Bazley against Temple for masses 2, 1 and ∞ and charges −1, −1 and 2

In the 3D continuum (ħ = 1), three particles with masses 2, 1 and ∞ and charges −1, −1 and 2 have
H = p₁²/4 + p₂²/2 + 1/r₁₂ − 2/r₁₃ − 2/r₂₃.
E is the bottom of the spectrum, with particle 3 fixed.

Final and intermediate bounds are rounded outwards (lower ones down, upper ones up). Gaps come from the printed bounds.

1. Bazley's projection. Without 1/r₁₂ the ground state is exp(−4r₁₃ − 2r₂₃), at −4 − 2 = −6, and the next level is 3/2 higher. That alone gives E ≥ −6. The bare ground state has ⟨r₁₂⟩ = 3/8 + 3/4 − (3·4² + 7·4·2 + 3·2²)/(2·6³) = 185/216, so by Cauchy–Schwarz 1/r₁₂ is at least 1/(185/216) times its projector. That lifts this one state and leaves the next level where it is.
E ≥ −6 + min(1/(185/216), 3/2) = −894/185 ≥ −4.833. It also shows that H's second level is at least −4.5.

2. Screened exponents. For ψ = exp(−3.9r₁₃ − 1.2r₂₃),
Hψ/ψ = −4.5225 − 0.05/r₁₃ − 0.8/r₂₃ + 1/r₁₂.
1/r₁₃ has mean and standard deviation 3.9, and 1/r₂₃ has 1.2, independently. Particle 2's cloud has the potential 1/r − (1.2 + 1/r)e^(−2.4r), and ⟨1/r₁₂²⟩ = ∫k dk/((1 + k²/60.84)(1 + k²/5.76))².
⟨1/r₁₂⟩ = 3.9·1.2·(3.9² + 3·3.9·1.2 + 1.2²)/5.1³ ≈ 1.08276
⟨1/r₁₂²⟩ = 2·4.68²·16.65/13.77² − 8·4.68⁴·ln(3.9/1.2)/13.77³ ≈ 2.11408, so Var(1/r₁₂) ≈ 0.94171
⟨1/(r₁₂r₁₃)⟩ = 3.9²·1.2·6.3/5.1² ≈ 4.42090, so their covariance is about 0.19814
⟨1/(r₁₂r₂₃)⟩ = 1.2²·3.9·9/5.1² ≈ 1.94325, so their covariance is about 0.64394
H's mean is −4.5225 − 0.05·3.9 − 0.8·1.2 + 1.08276, between −4.595 and −4.594, so E ≤ −4.594. Its variance, about (0.05·3.9)² + (0.8·1.2)² + 0.94171 − 0.1·0.19814 − 1.6·0.64394, is at most 0.8513.
Temple's inequality, mean − variance/(second level − mean), gives E ≥ −4.595 − 0.8513/(4.594 − 4.5) ≥ −13.652.

3. Retuned exponents, aimed at Temple's bound. For ψ = exp(−3.97r₁₃ − 1.15r₂₃),
Hψ/ψ = −4.601475 − 0.015/r₁₃ − 0.85/r₂₃ + 1/r₁₂.
1/r₁₃ has mean and standard deviation 3.97, and 1/r₂₃ has 1.15, independently.
⟨1/r₁₂⟩ = 3.97·1.15·(3.97² + 3·3.97·1.15 + 1.15²)/5.12³ ≈ 1.046998
⟨1/r₁₂²⟩ = 2·4.5655²·17.0834/14.4384² − 8·4.5655⁴·ln(3.97/1.15)/14.4384³ ≈ 1.985463, so Var(1/r₁₂) ≈ 0.88926
⟨1/(r₁₂r₁₃)⟩ = 3.97²·1.15·6.27/5.12² ≈ 4.335173, so their covariance is about 0.17859
⟨1/(r₁₂r₂₃)⟩ = 1.15²·3.97·9.09/5.12² ≈ 1.820582, so their covariance is about 0.61653
H's mean is −4.601475 − 0.015·3.97 − 0.85·1.15 + 1.046998, between −4.592 and −4.591, so E ≤ −4.591. Its variance, about (0.015·3.97)² + (0.85·1.15)² + 0.88926 − 0.03·0.17859 − 1.7·0.61653, is at most 0.7949.
Temple's inequality gives E ≥ −4.592 − 0.7949/(4.591 − 4.5) ≥ −13.328.

Result: −4.833 ≤ E ≤ −4.594. Relative to the trial state's total binding, 4.594, the gaps are 30.6% (no repulsion), 5.2% (Bazley), 197% (Temple, screened exponents) and 190% (Temple, retuned exponents). A large basis gives −4.631 (uncertified), 0.202 above the lower bound and 0.037 below the upper. By Eckart's inequality, the ground state's weight in exp(−3.9r₁₃ − 1.2r₂₃) is at least (4.594 − 4.5)/(4.833 − 4.5) ≥ 0.28.

Second case. Three particles with masses 2, 1 and ∞ and charges −1/2, −1 and 2 have
H = p₁²/4 + p₂²/2 + 1/(2r₁₂) − 1/r₁₃ − 2/r₂₃.

1. Bazley's projection. Without 1/(2r₁₂) the ground state is exp(−2r₁₃ − 2r₂₃), at −1 − 2 = −3, and the next level is 3/4 higher. That alone gives E ≥ −3. The bare ground state has ⟨r₁₂⟩ = 35/(16·2) = 35/32, so by Cauchy–Schwarz 1/(2r₁₂) is at least (1/2)/(35/32) times its projector.
E ≥ −3 + min((1/2)/(35/32), 3/4) = −89/35 ≥ −2.5429. It also shows that H's second level is at least −2.25.

2. Unscreened exponents. For ψ = exp(−2r₁₃ − 2r₂₃),
Hψ/ψ = −3 + 1/(2r₁₂).
1/r₁₃ has mean and standard deviation 2, and 1/r₂₃ has 2, independently.
⟨1/r₁₂⟩ = 5·2/8 = 1.25
⟨1/r₁₂²⟩ = 2·2²/3 ≈ 2.66667, so Var(1/r₁₂) ≈ 1.1042
⟨1/(r₁₂r₁₃)⟩ = ⟨1/(r₁₂r₂₃)⟩ = 3·2²/4 = 3, so each covariance is about 0.5
H's mean is −3 + (1/2)·1.25, or −2.375, so E ≤ −2.375. Its variance, about (1/4)·1.1042, is at most 0.2761.
Temple's inequality, mean − variance/(second level − mean), gives E ≥ −2.375 − 0.2761/(2.375 − 2.25) = −4.5838.

3. Screened exponents. For ψ = exp(−1.6r₁₃ − 1.9r₂₃),
Hψ/ψ = −2.445 − 0.2/r₁₃ − 0.1/r₂₃ + 1/(2r₁₂).
1/r₁₃ has mean and standard deviation 1.6, and 1/r₂₃ has 1.9, independently.
⟨1/r₁₂⟩ = 1.6·1.9·(1.6² + 3·1.6·1.9 + 1.9²)/3.5³ ≈ 1.084119
⟨1/r₁₂²⟩ = 2·3.04²·6.17/1.05² − 8·3.04⁴·ln(1.9/1.6)/1.05³ ≈ 2.008818, so Var(1/r₁₂) ≈ 0.83350
⟨1/(r₁₂r₁₃)⟩ = 1.6²·1.9·5.4/3.5² ≈ 2.144131, so their covariance is about 0.40954
⟨1/(r₁₂r₂₃)⟩ = 1.9²·1.6·5.1/3.5² ≈ 2.404702, so their covariance is about 0.34488
H's mean is −2.445 − 0.2·1.6 − 0.1·1.9 + (1/2)·1.084119, between −2.4130 and −2.4129, so E ≤ −2.4129. Its variance, about (0.2·1.6)² + (0.1·1.9)² + (1/4)·0.83350 − 0.2·0.40954 − 0.1·0.34488, is at most 0.2305.
Temple's inequality gives E ≥ −2.4130 − 0.2305/(2.4129 − 2.25) ≥ −3.8280.

4. Retuned exponents, aimed at Temple's bound. For ψ = exp(−1.7r₁₃ − 1.93r₂₃),
Hψ/ψ = −2.58495 − 0.15/r₁₃ − 0.07/r₂₃ + 1/(2r₁₂).
1/r₁₃ has mean and standard deviation 1.7, and 1/r₂₃ has 1.93, independently.
⟨1/r₁₂⟩ = 1.7·1.93·(1.7² + 3·1.7·1.93 + 1.93²)/3.63³ ≈ 1.12891
⟨1/r₁₂²⟩ = 2·3.281²·6.6149/0.8349² − 8·3.281⁴·ln(1.93/1.7)/0.8349³ ≈ 2.17680, so Var(1/r₁₂) ≈ 0.90236
⟨1/(r₁₂r₁₃)⟩ = 1.7²·1.93·5.56/3.63² ≈ 2.35351, so their covariance is about 0.43436
⟨1/(r₁₂r₂₃)⟩ = 1.93²·1.7·5.33/3.63² ≈ 2.56140, so their covariance is about 0.38260
H's mean is −2.58495 − 0.15·1.7 − 0.07·1.93 + (1/2)·1.12891, between −2.4106 and −2.4105, so E ≤ −2.4105. Its variance, about (0.15·1.7)² + (0.07·1.93)² + (1/4)·0.90236 − 0.15·0.43436 − 0.07·0.38260, is at most 0.2170.
Temple's inequality gives E ≥ −2.4106 − 0.2170/(2.4105 − 2.25) ≥ −3.7627.

Result: −2.5429 ≤ E ≤ −2.4129. Relative to the trial state's total binding, 2.4129, the gaps are 24.3% (no repulsion), 5.4% (Bazley), 90.0% (Temple, unscreened exponents), 58.6% (Temple, screened exponents) and 55.9% (Temple, retuned exponents). A large basis gives −2.4333 (uncertified). By Eckart's inequality, the ground state's weight in exp(−1.6r₁₃ − 1.9r₂₃) is at least (2.4129 − 2.25)/(2.5429 − 2.25) ≥ 0.55.

Third case. Three particles with masses 2, 1 and ∞ and charges −3/4, −1 and 2 have
H = p₁²/4 + p₂²/2 + 3/(4r₁₂) − 3/(2r₁₃) − 2/r₂₃.

1. Bazley's projection. Without 3/(4r₁₂) the ground state is exp(−3r₁₃ − 2r₂₃), at −9/4 − 2 = −17/4, and the next level is 3/2 higher. That alone gives E ≥ −4.25. The bare ground state has ⟨r₁₂⟩ = 3/6 + 3/4 − (3·3² + 7·3·2 + 3·2²)/(2·5³) = 0.926, so by Cauchy–Schwarz 3/(4r₁₂) is at least (3/4)/0.926 times its projector.
E ≥ −17/4 + min((3/4)/0.926, 3/2) = −6371/1852 ≥ −3.441. It also shows that H's second level is at least −2.75.

2. Unscreened exponents. For ψ = exp(−3r₁₃ − 2r₂₃),
Hψ/ψ = −4.25 + 3/(4r₁₂).
1/r₁₃ has mean and standard deviation 3, and 1/r₂₃ has 2, independently. Particle 2's cloud has the potential 1/r − (2 + 1/r)e^(−4r), and ⟨1/r₁₂²⟩ = ∫k dk/((1 + k²/36)(1 + k²/16))².
⟨1/r₁₂⟩ = 3·2·(3² + 3·3·2 + 2²)/5³ = 1.488
⟨1/r₁₂²⟩ = 2·6²·13/5² − 8·6⁴·ln(3/2)/5³ ≈ 3.80910, so Var(1/r₁₂) ≈ 1.5950
⟨1/(r₁₂r₁₃)⟩ = 3²·2·7/5² = 5.04, so their covariance is about 0.576
⟨1/(r₁₂r₂₃)⟩ = 2²·3·8/5² = 3.84, so their covariance is about 0.864
H's mean is −4.25 + (3/4)·1.488, or −3.134, so E ≤ −3.134. Its variance, about (9/16)·1.5950, is at most 0.8972.
Temple's inequality, mean − variance/(second level − mean), gives E ≥ −3.134 − 0.8972/(3.134 − 2.75) ≥ −5.471.

3. Screened exponents. For ψ = exp(−2.8r₁₃ − 1.6r₂₃),
Hψ/ψ = −3.24 − 0.1/r₁₃ − 0.4/r₂₃ + 3/(4r₁₂).
1/r₁₃ has mean and standard deviation 2.8, and 1/r₂₃ has 1.6, independently.
⟨1/r₁₂⟩ = 2.8·1.6·(2.8² + 3·2.8·1.6 + 1.6²)/4.4³ ≈ 1.253794
⟨1/r₁₂²⟩ = 2·4.48²·10.4/5.28² − 8·4.48⁴·ln(2.8/1.6)/5.28³ ≈ 2.722945, so Var(1/r₁₂) ≈ 1.1509
⟨1/(r₁₂r₁₃)⟩ = 2.8²·1.6·6/4.4² ≈ 3.887603, so their covariance is about 0.37698
⟨1/(r₁₂r₂₃)⟩ = 1.6²·2.8·7.2/4.4² ≈ 2.665785, so their covariance is about 0.65971
H's mean is −3.24 − 0.1·2.8 − 0.4·1.6 + (3/4)·1.253794, between −3.220 and −3.219, so E ≤ −3.219. Its variance, about (0.1·2.8)² + (0.4·1.6)² + (9/16)·1.1509 − 0.15·0.37698 − 0.6·0.65971, is at most 0.6831.
Temple's inequality gives E ≥ −3.220 − 0.6831/(3.219 − 2.75) ≥ −4.677.

4. Retuned exponents, aimed at Temple's bound. For ψ = exp(−2.9r₁₃ − 1.7r₂₃),
Hψ/ψ = −3.5475 − 0.05/r₁₃ − 0.3/r₂₃ + 3/(4r₁₂).
1/r₁₃ has mean and standard deviation 2.9, and 1/r₂₃ has 1.7, independently.
⟨1/r₁₂⟩ = 2.9·1.7·(2.9² + 3·2.9·1.7 + 1.7²)/4.6³ ≈ 1.32144
⟨1/r₁₂²⟩ = 2·4.93²·11.3/5.52² − 8·4.93⁴·ln(2.9/1.7)/5.52³ ≈ 3.02090, so Var(1/r₁₂) ≈ 1.2747
⟨1/(r₁₂r₁₃)⟩ = 2.9²·1.7·6.3/4.6² ≈ 4.25667, so their covariance is about 0.42449
⟨1/(r₁₂r₂₃)⟩ = 1.7²·2.9·7.5/4.6² ≈ 2.97058, so their covariance is about 0.72413
H's mean is −3.5475 − 0.05·2.9 − 0.3·1.7 + (3/4)·1.32144, between −3.212 and −3.211, so E ≤ −3.211. Its variance, about (0.05·2.9)² + (0.3·1.7)² + (9/16)·1.2747 − 0.075·0.42449 − 0.45·0.72413, is at most 0.6405.
Temple's inequality gives E ≥ −3.212 − 0.6405/(3.211 − 2.75) ≥ −4.602.

Result: −3.441 ≤ E ≤ −3.219. Relative to the trial state's total binding, 3.219, the gaps are 32.0% (no repulsion), 6.9% (Bazley), 70.0% (Temple, unscreened exponents), 45.3% (Temple, screened exponents) and 43.0% (Temple, retuned exponents). A large basis gives −3.256 (uncertified). By Eckart's inequality, the ground state's weight in exp(−2.8r₁₃ − 1.6r₂₃) is at least (3.219 − 2.75)/(3.441 − 2.75) ≥ 0.67.